Solvable potentials from below for a well between two plateaus

(a) A particle on the line has H = −d²/dx² + V with V = 12 tanh⁴x + (1/4) tanh²x + 2 tanh x (ħ²/2m = 1). E₀ < E₁ < … are its levels. Bound the first levels from below, each by its own solvable potential, and enclose the spacing E₁ − E₀.
(b) As in (a), with V = 20 tanh⁴x + (1/4) tanh²x + 2 tanh x.

Bounds are rounded outwards (lower ones down, upper ones up). Percentages and bounds on E₁ − E₀ come from the rounded numbers as printed.

(a) Put t = tanh x ∈ (−1, 1), so that t′ = 1 − t² and V = 12t⁴ + t²/4 + 2t, which tends to 41/4 on the left and 57/4 on the right.

By the min–max principle, V ≥ V₀ + C everywhere puts each level at least C above the matching level of V₀. The best V₀ can differ for each n.

Level n = 0. The Rosen–Morse potential V₀ = 6t² + 2t has levels eₙ = 6 − (2 − n)² − 1/(2 − n)² while 2 − n > 1, and a continuum from 4. Since
  V − V₀ + 3/4 = 12t⁴ − 23t²/4 + 3/4 = 12(t² − 1/4)² + t²/4 ≥ 0
min–max gives E₀ ≥ 7/4 − 3/4 = 1.

Level n = 1. The Rosen–Morse potential V₀ = 12t² + 2t has levels eₙ = 12 − (3 − n)² − 1/(3 − n)² while 3 − n > 1, and a continuum from 10. Since
  V − V₀ + 2209/768 = 12t⁴ − 47t²/4 + 2209/768 = 12(t² − 47/96)² ≥ 0
min–max gives E₁ ≥ 31/4 − 2209/768 = 3743/768.

Level n = 2. The Rosen–Morse potential V₀ = 63t²/4 + 7t/4 has levels eₙ = 63/4 − (7/2 − n)² − (49/64)/(7/2 − n)² while 7/2 − n > √14/4, and a continuum from 14. Since
  V − V₀ + 21/4 = 12t⁴ − 31t²/2 + t/4 + 21/4 = 12(t² − 13/20)² + (1/10)(t + 5/4)² + 19/800 ≥ 0
min–max gives E₂ ≥ 1895/144 − 21/4 = 1139/144.

Upper bounds. The eigenvalues of H on any two-dimensional subspace, its Ritz values, lie above E₀ and E₁ in turn. Take φ = e^(−x/2) sech²x and the orthogonal χ = (t + 1/4)φ. Matrix elements are taken as (g, Hh) = ∫(g′h′ + Vgh). Averaging over the normalized φ², (n + 4)⟨tⁿ⁺¹⟩ = n⟨tⁿ⁻¹⟩ − ⟨tⁿ⟩, so ⟨t⟩ = −1/4, ⟨t²⟩ = 1/4, ⟨t³⟩ = −1/8, ⟨t⁴⟩ = 1/8, ⟨t⁵⟩ = −5/64 and ⟨t⁶⟩ = 5/64. Then
  (φ, Hφ) = ⟨12t⁴ + 17t²/4 + 4t + 1/4⟩ = 3/2 + 17/16 − 1 + 1/4 = 29/16
  (φ, Hχ) = ⟨12t⁵ + 3t⁴ + 25t³/4 + 89t²/16 − 3t/4 − 7/16⟩ = −15/16 + 3/8 − 25/32 + 89/64 + 3/16 − 7/16 = −13/64
  (χ, Hχ) = ⟨12t⁶ + 6t⁵ + 10t⁴ + 65t³/8 − 207t²/64 − 13t/8 + 49/64⟩ = 15/16 − 15/32 + 5/4 − 65/64 − 207/256 + 13/32 + 49/64 = 273/256
  ‖χ‖² = ⟨t² + t/2 + 1/16⟩ = 1/4 − 1/8 + 1/16 = 3/16
The Ritz values solve (E − 29/16)(E − 91/16) = 169/768, so E₀ ≤ 15/4 − √((31/16)² + 169/768) = 15/4 − √2289/24 < 1.76 and E₁ ≤ 15/4 + √((31/16)² + 169/768) = 15/4 + √2289/24 < 5.75.

So 1.00 ≤ E₀ ≤ 1.76 and 4.87 ≤ E₁ ≤ 5.75, which gives 3.11 ≤ E₁ − E₀ ≤ 4.75. Numerically (not certified) the levels are 1.644, 5.685 and 9.095, so the lower bounds 1.00, 4.87 and 7.90 miss by 16%, 20% and 30% of the first spacing.

(b) Put t = tanh x ∈ (−1, 1), so that t′ = 1 − t² and V = 20t⁴ + t²/4 + 2t, which tends to 73/4 on the left and 89/4 on the right.

Level n = 0. The Rosen–Morse potential V₀ = 204t²/25 + 48t/25 has levels eₙ = 204/25 − (12/5 − n)² − (576/625)/(12/5 − n)² while 12/5 − n > 2√6/5, and a continuum from 156/25. Since
  V − V₀ + 5/6 = 20t⁴ − 791t²/100 + 2t/25 + 5/6 = 20(t² − 1/5)² + (9/100)(t + 4/9)² + 7/450 ≥ 0
min–max gives E₀ ≥ 56/25 − 5/6 = 211/150.

Level n = 1. The Rosen–Morse potential V₀ = 63t²/4 + 7t/4 has levels eₙ = 63/4 − (7/2 − n)² − (49/64)/(7/2 − n)² while 7/2 − n > √14/4, and a continuum from 14. Since
  V − V₀ + 13/4 = 20t⁴ − 31t²/2 + t/4 + 13/4 = 20(t² − 2/5)² + (1/2)(t + 1/4)² + 3/160 ≥ 0
min–max gives E₁ ≥ 3751/400 − 13/4 = 2451/400.

Level n = 2. The Rosen–Morse potential V₀ = 20t² + 2t has levels eₙ = 20 − (4 − n)² − 1/(4 − n)² while 4 − n > 1, and a continuum from 18. Since
  V − V₀ + 5 = 20t⁴ − 79t²/4 + 5 = 20(t² − 1/2)² + t²/4 ≥ 0
min–max gives E₂ ≥ 63/4 − 5 = 43/4.

Upper bounds. Take φ = e^(−x/4) (sech x)^(5/2) and the orthogonal χ = (t + 1/10)φ. Averaging over the normalized φ², (n + 5)⟨tⁿ⁺¹⟩ = n⟨tⁿ⁻¹⟩ − (1/2)⟨tⁿ⟩, so ⟨t⟩ = −1/10, ⟨t²⟩ = 7/40, ⟨t³⟩ = −23/560, ⟨t⁴⟩ = 611/8960, ⟨t⁵⟩ = −79/3584 and ⟨t⁶⟩ = 2523/71680. Then
  (φ, Hφ) = ⟨20t⁴ + 13t²/2 + 13t/4 + 1/16⟩ = 611/448 + 91/80 − 13/40 + 1/16 = 1003/448
  (φ, Hχ) = ⟨20t⁵ + 2t⁴ + 9t³ + 83t²/20 − 169t/80 − 39/160⟩ = −395/896 + 611/4480 − 207/560 + 581/800 + 169/800 − 39/160 = 11/560
  (χ, Hχ) = ⟨20t⁶ + 4t⁵ + 127t⁴/10 + 111t³/20 − 2469t²/400 − 191t/200 + 1521/1600⟩ = 2523/3584 − 79/896 + 77597/89600 − 2553/11200 − 17283/16000 + 191/2000 + 1521/1600 = 6831/5600
  ‖χ‖² = ⟨t² + t/5 + 1/100⟩ = 7/40 − 1/50 + 1/100 = 33/200
The Ritz values solve (E − 1003/448)(E − 207/28) = 11/4704, so E₀ ≤ 4315/896 − √((2309/896)² + 11/4704) < 2.24 and E₁ ≤ 4315/896 + √((2309/896)² + 11/4704) < 7.40.

So 1.40 ≤ E₀ ≤ 2.24 and 6.12 ≤ E₁ ≤ 7.40, which gives 3.88 ≤ E₁ − E₀ ≤ 6.00. Numerically (not certified) the levels are 2.137, 7.316 and 12.454, so the lower bounds 1.40, 6.12 and 10.75 miss by 14%, 23% and 33% of the first spacing.